Bounds on the lowest ²B₂ and ⁴B₂ levels of Li₂³⁺ beside two charges −1 (centred triangle, R = 0.8 bohr)

Three electrons move in the continuum around fixed point charges: Li(1), Li(2) and X(2) form an equilateral triangle, at a distance R from X(1) at its centre, where R = 0.8. In atomic units Ĥ = h₁ + h₂ + h₃ + 1/r₁₂ + 1/r₁₃ + 1/r₂₃, with h = −∇²/2 + 1/r_X(1) − 3/r_Li(1) − 3/r_Li(2) + 1/r_X(2). Energies omit the Coulomb energy among the centres, −2·3/0.8 + 1/0.8 − 2·3/1.386 + 9/1.386 ≈ −4.085. The point group is C2v, with X(1) at (0, 0, 0.20), Li(1) at (0, 0.69, −0.20), Li(2) at (0, −0.69, −0.20) and X(2) at (0, 0, 1.00). In each of the sectors ²B₂ (transforming like y) and ⁴B₂, the levels are E₀ ≤ E₁ ≤ …, with each multiplet counted once. Enclose E₀.

Bounds are rounded outwards (lower ones and ρ down, upper ones up). Percentage gaps come from the printed numbers.

The simplest bound drops the negative charges, which only repel the electrons, and unites the other centres. With the hydrogen-like g_A = −∇²/2 − 6/r_A, h ≥ (1/2)g_Li(1) + (1/2)g_Li(2), so dropping the electrons' own repulsion and filling each g's shells gives at least −40.5 for doublets (1s² 2s) and −27 for quartets (1s 2s 2p). The states of h below −0.431 are counted by the eigenvalues above 1 of its Birman–Schwinger kernel. Expanding that in 2024 Sturmians, with a bound on the rest, shows that eigenvalue number 30 is at most 0.98, so there are only 29: 12×a₁ + 7×b₂ + 7×b₁ + 3×a₂. Gaussian orbitals |i⟩ approximate those, and 3×a₁ + 2×b₂ + a₂ + b₁ more allow for correlation. Bounds on their residuals prove h ≥ Σ eᵢ|i⟩⟨i| − 0.431(1 − P), where P projects on all 36. These are the main ones used below, with their radius about the centre of |charge|, their mean inverse distance from each kind of centre (which shows where they sit) and their e:

orbital | √⟨r²⟩ | ⟨1/r_X(1)⟩ | ⟨1/r_Li(1)⟩ | ⟨1/r_X(2)⟩ | e
1a₁ | 0.903 | 1.23 | 1.80 | 0.70 | −5.026
1b₂ | 0.977 | 1.11 | 1.91 | 0.69 | −4.409
2a₁ | 1.88 | 0.64 | 0.74 | 0.46 | −1.731
1b₁ | 1.70 | 0.71 | 0.72 | 0.53 | −1.722
3a₁ | 2.2 | 0.58 | 0.61 | 0.50 | −1.396
2b₂ | 2.6 | 0.47 | 0.57 | 0.38 | −1.267
4a₁ | 2.2 | 0.61 | 0.60 | 0.53 | −1.091
1a₂ | 2.5 | 0.50 | 0.53 | 0.42 | −1.031
3b₂ | 2.6 | 0.48 | 0.50 | 0.45 | −0.957
5a₁ | 3.9 | 0.34 | 0.37 | 0.27 | −0.819

Without repulsion a configuration has its bare energy, the sum of its e. Bazley's projection restores part of the repulsion: by Cauchy–Schwarz, 1/r₁₂ is at least the operator that is (Q r₁₂ Q)⁻¹ on a set Q of orbital pairs and 0 elsewhere. One use of it is to split Ĥ into pairs, as half the sum of hᵢ + hⱼ + 2/rᵢⱼ. Each term is then above −8.083 (³B₂) as a triplet and −8.253 (¹A₁) as a singlet. That gives (3/4)(−8.083 − 8.253) ≥ −12.252 for doublets, which have on average 3/2 pairs of each kind, and (3/2)(−8.083) ≥ −12.125 for quartets, whose three pairs are all triplets. With the three projected repulsions kept together, a state with an electron outside P is only known to lie above the other two electrons' bound plus that electron's −0.431. That is a ceiling on the bounds, at −9.050 − 0.431 = −9.481 for doublets and −8.751 − 0.431 = −9.182 for quartets. With all pairs in Q, the sectors with the lowest bounds are:

sector | lowest configuration | bare | configurations | E₀ ≥
²B₂ | (1a₁)² 1b₂ | −5.026 − 5.026 − 4.409 = −14.461 | 3945 | −11.551
²A₁ | 1a₁ (1b₂)² | −5.026 − 4.409 − 4.409 = −13.844 | 4111 | −10.960
²B₁ | (1a₁)² 1b₁ | −5.026 − 5.026 − 1.722 = −11.774 | 3824 | −9.608
²A₂ | 1a₁ 1b₂ 1b₁ | −5.026 − 4.409 − 1.722 = −11.157 | 3660 | ceiling
⁴B₂ | 1a₁ 1b₂ 2a₁ | −5.026 − 4.409 − 1.731 = −11.166 | 1815 | −9.397
⁴A₂ | 1a₁ 1b₂ 1b₁ | −5.026 − 4.409 − 1.722 = −11.157 | 1760 | −9.319
⁴A₁ | 1a₁ 1b₂ 2b₂ | −5.026 − 4.409 − 1.267 = −10.702 | 1793 | −9.185
⁴B₁ | 1a₁ 1b₂ 1a₂ | −5.026 − 4.409 − 1.031 = −10.466 | 1772 | ceiling

The next bare energies in ²B₂ are (1a₁)² 2b₂ at −11.319, 1a₁ 1b₂ 2a₁ at −11.166 and (1a₁)² 3b₂ at −11.009. The next bare energies in ⁴B₂ are 1a₁ 1b₂ 3a₁ at −10.831, 1a₁ 1b₂ 4a₁ at −10.526 and 1a₁ 1b₂ 5a₁ at −10.254. With Q limited to pairs of the lowest orbitals (56 s in all), the ceiling and the first two levels' bounds are:

orbitals | ²B₂ ceiling | E₀ ≥ | E₁ ≥ | ⁴B₂ ceiling | E₀ ≥ | E₁ ≥
2 | −9.543 | −11.774 | −10.525 | −9.224 | −10.525 | −10.190
3 | −9.539 | −11.763 | −10.376 | −9.224 | −10.190 | −9.885
4 | −9.538 | −11.762 | −10.375 | −9.224 | −10.190 | −9.885
6 | −9.526 | −11.729 | −10.053 | −9.214 | −9.875 | −9.603
9 | −9.525 | −11.720 | −9.728 | −9.212 | −9.601 | −9.541
13 | −9.524 | −11.716 | −9.727 | −9.211 | −9.464 | −9.449
29 | −9.520 | −11.703 | −9.532 | −9.208 | −9.442 | −9.223
32 | −9.498 | −11.631 | −9.504 | −9.186 | −9.413 | −9.197
36 | −9.481 | −11.551 | −9.482 | −9.182 | −9.397 | −9.184

For a normalized ψ of K symmetrized correlated Gaussians, λ = ⟨Ĥ⟩ is an upper bound and r = (Ĥ − λ)ψ is the residual. If λ < ρ ≤ E₁, then (Ĥ − E₀)(Ĥ − ρ) ≥ 0, which gives Temple's E₀ ≥ λ − ‖r‖²/(ρ − λ). Even with half its kinetic energy, h is certified to stay above −10.8. So with T the electrons' kinetic energy and any s > 0, Ĥ + c ≥ (T + s)/2 for c = 32.4 + s/2. Dividing the product by Ĥ + c discounts the residual's short wavelengths, and gives the weighted bound E₀ ≥ λ − μ(ρ + c)/(ρ − λ) for a certified μ ≥ 2⟨r|(T + s)⁻¹|r⟩. Both norms are rounded up far enough to cover the rounding of λ.

²B₂ has ρ = −9.482, s = 10 and c = 37.4:

K | λ | ‖r‖² | μ | Temple's bound | weighted bound | seconds
2 | −10.569 | 58.2 | 1.14 | −64.2 | −39.849 | 0.2
4 | −11.103 | 47.8 | 0.430 | −40.6 | −18.509 | 0.5
8 | −11.256 | 35.6 | 0.185 | −31.4 | −14.168 | 1.1
16 | −11.332 | 19.6 | 0.0672 | −22.0 | −12.347 | 2.8
32 | −11.358 | 12.2 | 0.0216 | −17.87 | −11.680 | 9.6
64 | −11.3671 | 7.19 | 0.00656 | −15.19 | −11.4643 | 32
128 | −11.3694 | 3.89 | 0.00166 | −13.44 | −11.3940 | 120

In the last row ρ − λ = 1.8874, so the weighted bound subtracts 0.00166·27.918/1.8874 ≤ 0.0246.

⁴B₂ has ρ = −9.184, s = 10 and c = 37.4:

K | λ | ‖r‖² | μ | Temple's bound | weighted bound | seconds
2 | −9.074 | 44.9 | 0.434 | no bound | no bound | 0.2
4 | −9.227 | 29.8 | 0.141 | −702.3 | −101.750 | 0.5
8 | −9.302 | 21.9 | 0.0813 | −194.9 | −28.743 | 1.1
16 | −9.342 | 15.2 | 0.0351 | −105.6 | −15.611 | 3.4
32 | −9.359 | 9.03 | 0.0138 | −61.0 | −11.585 | 10
64 | −9.365 | 5.37 | 0.00520 | −39.1 | −10.176 | 34
128 | −9.367 | 3.58 | 0.00161 | −29.0 | −9.616 | 130

In the last row ρ − λ = 0.183, so the weighted bound subtracts 0.00161·28.216/0.183 ≤ 0.249.

Here are the lower bounds together. In brackets is each one's gap to the best upper bound, relative to the ionization energy (the ion's ground energy, from a separate trial function, less this level's upper bound: −9.008 + 11.369 = 2.361 for ²B₂) and the mean electron repulsion (1.582 for ⁴B₂).

method | ²B₂ | ⁴B₂
united positive centres | −40.5 (1234%) | −27 (1115%)
bare | −14.461 (131%) | −11.166 (114%)
pairs | −12.252 (37%) | −12.125 (174%)
Bazley, 36 orbitals | −11.551 (7.7%) | −9.397 (1.9%)
Temple | −13.44 (88%) | −29.0 (1241%)
weighted | −11.3940 (1.0%) | −9.616 (16%)
E₀ ∈ | [−11.3940, −11.3694] | [−9.397, −9.367]

⁴B₂ − ²B₂ is in [1.9724, 2.0270], and the first row whose bound on ⁴B₂ proves that order is "bare". The lowest doublet is ²B₂, as the same methods give ²A₁ ≥ −10.960, ²B₁ ≥ −9.608 and at least −9.481 in every other sector. The lowest quartet is ⁴B₂, as the same methods give ⁴A₂ ≥ −9.319, ⁴A₁ ≥ −9.185 and at least −9.182 in every other sector. The last trial functions have these means, which are not bounds (Σ runs over the electrons or their pairs, and equivalent centres are averaged):

state | kinetic energy | r₁₂ | Σ1/rᵢⱼ | Σ1/r_X(1) | Σ1/r_Li(1) | Σ1/r_X(2)
²B₂ | 11.145 | 1.38 | 2.883 | 3.400 | 5.142 | 2.054
⁴B₂ | 9.628 | 2.29 | 1.582 | 2.734 | 4.172 | 1.719